An electron in a layer with image forces, an electric field and a Robin wall: local-energy bounds

In effective atomic units, H = −½ d²/dz² + 0.25/z − z acts in the 1D continuum region 0 < z < 3, with ψ = 0 at z = 0 and ∂ψ/∂z = −½ψ at z = 3. The 1/z term is the repulsion from an image charge. The electric force is 1, towards the right wall. Bound E, the second level, from both sides.

Bounds, including intermediate ones, are rounded outwards (lower ones down, upper ones up). Gaps and shortfalls come from the printed numbers.

Since 0.25/z − z ≥ −35/12, and the second level without it is at least 1.39, E ≥ −1.527.

Put z = 3x and write ψ = f(x). On 0 < x < 1,
  Hf = [−2x f″ + (3 − 108x²)f]/(36x).
The boundary conditions are f(0) = 0 and f′(1) = −(3/2)f(1). Any such f with one simple node and a bounded local energy e = Hf/f is the second eigenfunction of H − e, with eigenvalue 0, so E lies between the extremes of e. The node is put at x = 3/4. For e to stay finite, f needs f″(0) = (3/2)f′(0) and f″(3/4) = 0.

The simplest choice is f = 216x + 162x² − 837x³ + 25x⁴ + 388x⁵ = x(3 − 4x)(72 + 150x − 79x² − 97x³). Then e = (3510 − 4133x − 16491x² + 8532x³ + 10476x⁴)/(2592 + 5400x − 2844x² − 3492x³), which is least near x = 0.74 and greatest at x = 0, so −0.55 ≤ E ≤ 65/48.

Degree 7 allows:
  f = x(3 − 4x)(36 + 75x + 92x² + 102x³ − 569x⁴ + 298x⁵) = 108x + 81x² − 24x³ − 62x⁴ − 2115x⁵ + 3170x⁶ − 1192x⁷,
  f′ = 108 + 162x − 72x² − 248x³ − 10575x⁴ + 19020x⁵ − 8344x⁶,
  f″ = 162 − 144x − 744x² − 42300x³ + 95100x⁴ − 50064x⁵,
  36x·Hf = 531x² − 10248x³ + 75666x⁴ − 193953x⁵ + 116334x⁶ + 224844x⁷ − 342360x⁸ + 128736x⁹,
  e = (59 − 1060x + 6994x² − 12225x³ − 3374x⁴ + 20484x⁵ − 10728x⁶)/(432 + 900x + 1104x² + 1224x³ − 6828x⁴ + 3576x⁵).
Expand both polynomials in x^j(1 − x)^(6 − j):
j | numerator | denominator | ratio
0 | 59 | 432 | 0.137
1 | −706 | 3492 | −0.202
2 | 2579 | 12084 | 0.213
3 | 6331 | 23280 | 0.272
4 | −7800 | 18948 | −0.412
5 | 91 | 5100 | 0.018
6 | 150 | 408 | 0.368
The denominators are positive, so f has no other zero and e is a weighted mean of the ratios. Rows 4 and 6 prove −0.412 ≤ E ≤ 0.368. Subdivision sharpens that to −0.083 ≤ E ≤ 0.368, with e least near x = 0.73.

Degree 10 does better:
  f = x(3 − 4x)(36 + 75x + 107x² + 6x³ − 137x⁴ − 101x⁵ − 450x⁶ + 788x⁷ − 288x⁸) = 108x + 81x² + 21x³ − 410x⁴ − 435x⁵ + 245x⁶ − 946x⁷ + 4164x⁸ − 4016x⁹ + 1152x¹⁰,
  f′ = 108 + 162x + 63x² − 1640x³ − 2175x⁴ + 1470x⁵ − 6622x⁶ + 33312x⁷ − 36144x⁸ + 11520x⁹,
  f″ = 162 + 126x − 4920x² − 8700x³ + 7350x⁴ − 39732x⁵ + 233184x⁶ − 289152x⁷ + 103680x⁸,
  36x·Hf = −9x² − 1761x³ + 7422x⁴ − 18273x⁵ + 124479x⁶ − 422226x⁷ + 564336x⁸ − 117240x⁹ − 446256x¹⁰ + 433728x¹¹ − 124416x¹²,
  e = (−1 − 197x + 562x² − 1281x³ + 12123x⁴ − 30750x⁵ + 21704x⁶ + 15912x⁷ − 28368x⁸ + 10368x⁹)/(432 + 900x + 1284x² + 72x³ − 1644x⁴ − 1212x⁵ − 5400x⁶ + 9456x⁷ − 3456x⁸).
Expand both polynomials in x^j(1 − x)^(9 − j):
j | numerator | denominator | ratio
0 | −1 | 432 | −0.002
1 | −206 | 4788 | −0.043
2 | −1050 | 24036 | −0.044
3 | −2947 | 70548 | −0.042
4 | 5081 | 130584 | 0.039
5 | 16404 | 154020 | 0.107
6 | 2868 | 106380 | 0.027
7 | 4789 | 38340 | 0.125
8 | 846 | 6696 | 0.126
9 | 72 | 432 | 0.167
Rows 2 and 9 prove −0.044 ≤ E ≤ 0.167.

The next level is Δ ≈ 2.31 higher. Polynomials that share a numerical solution's node, near x = 0.7454, are fitted to flatten e about its energy. Checked exactly, they give:
degree | lower | upper | gap/Δ | seconds
7 | −0.04 | 0.14 | 0.078 | 0.01
9 | 0.033 | 0.064 | 0.013 | 0.02
11 | 0.0490 | 0.0510 | 8.7e-4 | 0.02
13 | 0.050001 | 0.050044 | 1.9e-5 | 0.03
16 | 0.05002214 | 0.05002247 | 1.4e-7 | 0.05

At E ≈ 0.05002 the eigenfunction's series begins x + 0.75x² + 0.0374x³ − 4.55x⁴ − 2.37x⁵, and f/108 begins x + 0.75x² + 0.194x³ − 3.80x⁴ − 4.03x⁵. The printed f of degree 10 has ⟨z⟩ ≈ 1.579, against 1.572 for the eigenfunction (both uncertified). Its bounds are 0.091 Δ apart, while its mean energy is only 1.3e-4 Δ above E (from unrounded values). With the node held at 3/4, the fit of degree 16 gives only 0.01 ≤ E ≤ 0.17, a gap of 0.069 Δ. The comparison bound falls short of the best upper bound by 0.68 Δ (potential's minimum).

Local-energy bounds on the same level as the outer wall moves:
outer wall's z | lower | upper
2.1 | 1.9726 | 1.9727
2.7 | 0.5430 | 0.5431
3 | 0.0500 | 0.0501
3.9 | −1.0818 | −1.0817
The level crosses zero between z = 3 and 3.9.